Levels of a potential that changes its power, bounded by its classical partition function

In the continuum in three dimensions, H = −∇² + V(r) (ħ = 1, mass ½), with V(r) = 30√(1 + r⁴). Bound the lowest level E for ℓ = 0, 1, 2, 3, 4, 6 and 9, from integrals of the Boltzmann factor e^(−tV). Errors, in brackets, are relative to the kinetic energy.

Bounds are rounded outwards (lower ones down, upper ones up). Errors come from the printed numbers, unless stated otherwise.

Dividing out r^ℓ makes each of these levels a ground state in D = 3 + 2ℓ dimensions. There the classical partition function is Z = cJ/t^(D/2), with J = ∫r^(D−1) e^(−tV) dr and c = 2^(1−D)/Γ(D/2). Golden–Thompson gives e^(−tE) ≤ Z for every t (Symanzik's bound). One can instead bound the kinetic energy by the density's entropy (log-Sobolev), and then use Gibbs' variational principle. That raises the bound to E ≥ (D ln(e/2) − ln Z)/t, which is exact for an oscillator. For comparison, Hardy's inequality gives E ≥ min[V + 0.25(D − 2)²/r²]. From above, ψ = e^(−tV/2) has the energy ⟨V⟩ + 0.25t²⟨V′²⟩, where V′ = 60r³/√(1 + r⁴). Integrals are enclosed in interval arithmetic, and errors are measured from the middle of a validated node count's interval.

For ℓ = 0, D = 3, c = 1/(2√π) and 38.948 < E < 38.949, with a kinetic energy near 5.74.
- Hardy's inequality gives the minimum of V + 0.25/r², at r ≈ 0.45, so E ≥ 31.84 (124%).
- Symanzik, at t = 0.39: J ≈ 7.128×10⁻⁷ and ln Z ≈ −14.007, so E ≥ 35.91 (53%).
- Log-Sobolev, at t = 0.26: J ≈ 0.00004896, so tE is at least about 0.921 + 9.169, and E ≥ 38.80 (2.6%). Numerically, Gibbs' step causes 74% of the unrounded error.
- The trial state, at t = 0.24: ⟨V⟩ ≈ 33.459 and ⟨V′²⟩ ≈ 411.80, so E ≤ 39.39 (7.7%).

The log-Sobolev bound in the other sectors:
ℓ | c | t | J | ln Z | lower
1 | 1/(12√π) | 0.24 | 0.000040956 | −9.5925 | 46.36 (1.4%)
2 | 1/(120√π) | 0.23 | 0.00003668 | −10.429 | 54.68 (0.94%)
3 | 1/(1680√π) | 0.215 | 0.00005419 | −10.905 | 63.56 (0.59%)
4 | 1/(30240√π) | 0.21 | 0.000066666 | −11.9215 | 72.842 (0.38%)
6 | 1/(17297280√π) | 0.2 | 0.000170157 | −13.84643 | 92.246 (0.17%)
9 | 1/(670442572800√π) | 0.193 | 0.0012300 | −17.2311 | 122.668 (0.062%)

The other two lower bounds, the trial state's upper bound, and the true level with its uncertified kinetic energy:
ℓ | Hardy | Symanzik | trial state | E between | ⟨T⟩
1 | 37.8 (83%) | 41.0 (52%) | 46.98 (4.5%) | 46.509 and 46.510 | 10.5
2 | 45.3 (61%) | 46.7 (52%) | 55.26 (2.8%) | 54.826 and 54.827 | 15.6
3 | 53.7 (48%) | 52.8 (52%) | 64.06 (1.8%) | 63.683 and 63.684 | 20.9
4 | 62.6 (39%) | 59.2 (52%) | 73.26 (1.2%) | 72.9419 and 72.9420 | 26.4
6 | 81.6 (29%) | 72.8 (52%) | 92.53 (0.58%) | 92.3110 and 92.3111 | 37.5
9 | 111.8 (20%) | 94.3 (52%) | 122.82 (0.22%) | 122.7017 and 122.7018 | 54.4

Hardy beats Symanzik for ℓ = 3, 4, 6 and 9, but never beats log-Sobolev here.